Seven quantum particles joined as a network of 12 bonds: bounds from springs

Seven distinguishable particles of mass 1, except that number 2 has mass 2, move in the three-dimensional continuum at zero total momentum. They are bonded along 12, 14, 15, 23, 25, 26, 27, 34, 35, 36, 56, 67, and H = Σpᵢ²/2mᵢ + Σ_bonds v(r), with ħ = 1. Bound the ground-state energy E for v = ln r and v = r³.

Bounds are rounded outwards (lower ones down, upper ones up), and the constants in their formulas in the safe direction. Percentages come from the printed numbers.

If the kinetic energy is at least Σap², with each p conjugate to its bond, then E is at least the sum of the lowest levels e(a) of ap² + v. The naive split divides each particle's 1/2m equally among its bonds. Any springs kr²/2 on the bonds give a split that wastes nothing: if their ground state has ⟨r²⟩ = (3/2)D on a bond, then a = kD²/2 and p = Σₗ⟨rₗ·r⟩pₗ/⟨r²⟩ (optimized Hall–Post). In the tables D, a and e are rounded down in turn, and sums count each bond of a row. For k = 1 the normal modes' z = ω² solve 2z⁶ − 43z⁵ + 372z⁴ − 1651z³ + 3946z² − 4783z + 2272 = 0, and are 1.35, 2.47, 3.14, 3.71, 5.29, 5.54, so Σω = ΣD ≈ 11.1.
bonds | naive a | D | a
12 | 1/6 + 1/20 = 13/60 | 0.84966 | 0.36096
14 | 1/6 + 1/4 = 5/12 | 1.12167 | 0.62907
15 | 1/6 + 1/8 = 7/24 | 0.98861 | 0.48867
23 | 1/20 + 1/8 = 7/40 | 0.76789 | 0.29482
25 | 1/20 + 1/8 = 7/40 | 0.75154 | 0.28240
26 | 1/20 + 1/8 = 7/40 | 0.74986 | 0.28114
27 | 1/20 + 1/4 = 3/10 | 0.93030 | 0.43272
34 | 1/8 + 1/4 = 3/8 | 1.09806 | 0.60286
35 | 1/8 + 1/8 = 1/4 | 0.91407 | 0.41776
36 | 1/8 + 1/8 = 1/4 | 0.92727 | 0.42991
56 | 1/8 + 1/8 = 1/4 | 0.92178 | 0.42483
67 | 1/8 + 1/4 = 3/8 | 1.06382 | 0.56585

For v = ln r, scaling gives e(a) ≥ 1.04433 + (ln a)/2. The best springs obey k ∝ 1/D, solved by iteration (0.06 s) and rounded.
bond | naive e | e at k = 1 | tuned k | D | a | e
12 | 0.2796 | 0.5348 | 0.83 | 0.9639 | 0.3855 | 0.5677
14 | 0.6065 | 0.8125 | 0.55 | 1.4556 | 0.5826 | 0.7742
15 | 0.4282 | 0.6862 | 0.7 | 1.1482 | 0.4614 | 0.6575
23 | 0.1728 | 0.4336 | 0.97 | 0.8291 | 0.3333 | 0.4949
25 | 0.1728 | 0.4121 | 1 | 0.8013 | 0.3210 | 0.4761
26 | 0.1728 | 0.4098 | 0.99 | 0.8082 | 0.3233 | 0.4797
27 | 0.4423 | 0.6254 | 0.73 | 1.0923 | 0.4354 | 0.6285
34 | 0.5539 | 0.7912 | 0.57 | 1.4061 | 0.5634 | 0.7574
35 | 0.3511 | 0.6079 | 0.78 | 1.0230 | 0.4081 | 0.5962
36 | 0.3511 | 0.6222 | 0.77 | 1.0379 | 0.4147 | 0.6042
56 | 0.3511 | 0.6162 | 0.78 | 1.0235 | 0.4085 | 0.5966
67 | 0.5539 | 0.7596 | 0.63 | 1.2740 | 0.5112 | 0.7088
Summing over bonds gives E ≥ 4.4361 (naive), 7.3115 (k = 1) and 7.3418 (tuned k). Parabolas α + 0.693 kr²/2 that touch v lie above it, so envelope theory gives Σα + (3/2)Σω ≤ −2.1603 + 14.4113 × √0.693, and E ≤ 9.8367. A Gaussian with variances sD has ⟨H⟩ ≤ 3.6029/s + 6 ln s + 4.6829, so E ≤ 7.6228 at s = 0.6. Write it as exp(−ρ²/4s). Any function of this hyperradius ρ sees at most −0.80065∇² + 12 ln ρ − 12.319 in 18 dimensions, the operator that reproduces those terms, so E ≤ 7.5684.
Thus 7.3418 ≤ E ≤ 7.5684. Relative to ⟨T⟩ = 6, the three splits fall short by 52%, 4.3% and 3.8%, and the envelope misses by 38%. Tuning the springs closes 12% of the gap left at k = 1.

For v = r³, scaling gives e(a) ≥ 3.45056 a^(3/5). The best springs obey k ∝ √D, solved by iteration (0.06 s) and rounded.
bond | naive e | e at k = 1 | tuned k | D | a | e
12 | 1.378 | 1.87225 | 0.89 | 0.89076 | 0.35308 | 1.84762
14 | 2.040 | 2.61281 | 1 | 1.13239 | 0.64115 | 2.64280
15 | 1.647 | 2.24542 | 0.95 | 1.02466 | 0.49871 | 2.27299
23 | 1.212 | 1.65814 | 0.85 | 0.81490 | 0.28222 | 1.61525
25 | 1.212 | 1.61587 | 0.84 | 0.80080 | 0.26933 | 1.57058
26 | 1.212 | 1.61154 | 0.84 | 0.79617 | 0.26623 | 1.55970
27 | 1.675 | 2.08743 | 0.92 | 0.96662 | 0.42980 | 2.07897
34 | 1.915 | 2.54694 | 0.99 | 1.11290 | 0.61308 | 2.57276
35 | 1.501 | 2.04383 | 0.92 | 0.95645 | 0.42080 | 2.05274
36 | 1.501 | 2.07929 | 0.93 | 0.96942 | 0.43699 | 2.09977
56 | 1.501 | 2.06451 | 0.92 | 0.96697 | 0.43011 | 2.07987
67 | 1.915 | 2.45194 | 0.98 | 1.09284 | 0.58520 | 2.50191
Summing over bonds gives E ≥ 18.709 (naive), 24.88997 (k = 1) and 24.89496 (tuned k). Parabolas α + 2.98 kr²/2 that touch v lie below it, so envelope theory gives Σα + (3/2)Σω ≥ −4.614 + 15.998 × √2.98, and E ≥ 23.002. A Gaussian with variances sD has ⟨H⟩ ≤ 3.9998/s + 72.469 s^(3/2), so E ≤ 24.979 at s = 0.267. Functions of its hyperradius see at most −0.88885∇² + 0.91158 ρ³ in 18 dimensions, so E ≤ 24.958.
Thus 24.89496 ≤ E ≤ 24.958. Relative to the best upper bound, the three splits fall short by 25%, 0.27% and 0.25%, and the envelope misses by 7.8%. Tuning the springs closes 7% of the gap left at k = 1.